He₂³⁺ at a bond length of 6, lowest δu state: from a local energy fitted at a few configurations to a proof

An electron moves around two fixed nuclei on the z axis: A, of charge 2, at z = −3, and B, of charge 2, at z = 3. Its distances are a from A and b from B. E is the lowest level with angular momentum 2 about the z axis that is odd in z. In atomic units, without the constant Coulomb energy between A and B,
  H = −∇²/2 + V, with V = −2/a − 2/b.
A large variational calculation gives E ≈ −0.456314 (computed), and the continuum for this symmetry starts at 0. The task is to prove a lower bound without a basis set.

The configurations are |a − b| ≤ 6 ≤ a + b. Let c = (a² + b² − 36)/(2ab), the cosine of the angle between the directions to A and B. Also z = (a² − b²)/12. The lowest state is unique and has no nodes beyond those that its symmetry forces, so it is χ times a function of a and b that is symmetric in a and b, where χ = (x + iy)²z. As ∇²χ = 0, ∇²(χf) = χΔf, where Δf = ∇²f + 2∇χ·∇f/χ. Then
  |∇a|² = 1, |∇b|² = 1, ∇a·∇b = c, Δa = 6/(az) + 8/a, Δb = 8/b − 6/(bz).

The local energy of φ = χ exp(−S) is
  W = Hφ/φ = V + ΔS/2 − |∇S|²/2.
For any state ψ of this form, integration by parts gives ⟨ψ|H − W|ψ⟩ = ∫|∇ψ − ψ∇φ/φ|²/2 ≥ 0, so E ≥ inf W (Barta's inequality). Here S must be finite inside the region. It may have cusps, but no kink across a surface, which would add a delta function to W. It is easy to choose the coefficients that maximize the lowest W on a sample of configurations, but that proves nothing, since the optimum tends to push W down wherever it is not sampled. So minimize W numerically to find a counterexample, a simple configuration where W is lower, add it to the sample, and optimize again. The coefficients are rounded one at a time, optimizing the rest again. Rounding can lower W a little. The final bound is a round number just below inf W, and its gap to E comes from the printed numbers. Where W can diverge, the constraint is that its leading coefficient is not negative. Limits are for ε → 0⁺.

Take S = α(a + b) + β(ln(5 + a) + ln(5 + b)) + γ ln(30 + a + b), for which
  ∂S/∂a = α + γ/(30 + a + b) + β/(5 + a),
  ∂S/∂b = α + γ/(30 + a + b) + β/(5 + b),
  ΔS = 6α/(az) − 6α/(bz) + 8α/a + 8α/b + 6γ/(az(30 + a + b)) − 6γ/(bz(30 + a + b)) + 8γ/(a(30 + a + b)) + 8γ/(b(30 + a + b)) − 2γ/(30 + a + b)² − 2γc/(30 + a + b)² + 6β/(az(5 + a)) + 8β/(a(5 + a)) − β/(5 + a)² − 6β/(bz(5 + b)) + 8β/(b(5 + b)) − β/(5 + b)².
The last two terms of S were picked by scanning about 12 simple ones, with constants sized from the variational wave function. That scan already optimized S over all configurations, and proved E ≥ −0.487 with
  S = 0.485(a + b) + 6(ln(5 + a) + ln(5 + b)) − 24 ln(30 + a + b).
Here the coefficients are found again from a sample, and the known optimum's gap to E sets how finely to round, and when to stop.

Begin with a sample of typical configurations, drawn at random from the variational wave function and moved to the nearest points of a coarse grid:
  a = 8, b = 6 (on the side of B): W ≈ −0.5833 + 1.113α + 0.08486β + 0.02444γ − (1.291α + 0.1083β + 0.02934γ)² − (0.004037β)²
  a = 9, b = 5 (on the side of B): W ≈ −0.6222 + 1.187α + 0.09644β + 0.02607γ − (1.333α + 0.1143β + 0.0303γ)² − (0.006734β)²
  a = 6, b = 2 (on the side of B): W ≈ −1.3333 + 2.2917α + 0.26867β + 0.059499γ − (1.0801α + 0.12625β + 0.028424γ)² − (0.023711β)²
  a = 9.5, b = 4.5 (on the side of B): W ≈ −0.655 + 1.25α + 0.1064β + 0.02744γ − (1.368α + 0.1192β + 0.03109γ)² − (0.00651β)²

Round 1. The best coefficients for the sample are about γ = −59, β = 10 and α = 0.916, and the lowest W in it is then −0.445. That is above the computed E, so W must be lower somewhere else.
A counterexample is a = 1/ε + 6, b = 1/ε (far away, on the axis, on the side of B), where
  W → −2α².
With these coefficients that is −1.68. Add it to the sample.

Round 2. The best coefficients for the sample are about γ = −37, β = 8.9 and α = 0.47, and the lowest W in it is then −0.447. That is above the computed E, so W must be lower somewhere else.
A counterexample is a = 3, b = 3 (between A and B, in the midplane), where
  W = 2α + 13β/64 + γ/18 − 4/3.
With these coefficients that is −0.641. Add it to the sample.

Round 3. The best coefficients for the sample are about γ = −4.9, β = 5.2 and α = 0.044, and the lowest W in it is then −0.461.
A counterexample is a = 9, b = 3 (on the axis, on the side of B), where
  W ≈ −0.8889 + 1.667α + 0.1712β + 0.03855γ − (1.414α + 0.1389β + 0.03367γ)².
With these coefficients that is −0.498. Add it to the sample.

Round 4. The best coefficients for the sample are about γ = −18, β = 8.8 and α = 0.042, and the lowest W in it is then −0.463.
A counterexample is a = 4, b = 4 (in the midplane), where
  W ≈ −1 + 1.719α + 0.1647β + 0.04462γ − (0.9354α + 0.1039β + 0.02462γ)².
With these coefficients that is −0.542. Add it to the sample.

Round 5. The best coefficients for the sample are about γ = −26, β = 6.6 and α = 0.491, and the lowest W in it is then −0.484.
A counterexample is a = 9.5, b = 3.5 (on the axis, on the side of B), where
  W ≈ −0.782 + 1.481α + 0.142β + 0.03335γ − (1.414α + 0.132β + 0.03289γ)².
With these coefficients that is −0.489. Add it to the sample.

Round 6. The best coefficients for the sample are about γ = −23, β = 5.7 and α = 0.484, and the lowest W in it is then −0.486.
No configuration is much lower now. With S = 0.484(a + b) + 5.7(ln(5 + a) + ln(5 + b)) − 23 ln(30 + a + b), the inequality W ≥ −0.487, with its denominators cleared, was verified rigorously for all configurations by Bernstein subdivision. That proves E ≥ −0.487, which leaves a gap of 0.031 to the computed E. This bound is the same as the one that the scan had already proved. Without rounding, the lowest W in the sample could reach −0.485 (computed). So no coefficients can give more than about that, and the rest of the gap needs more terms.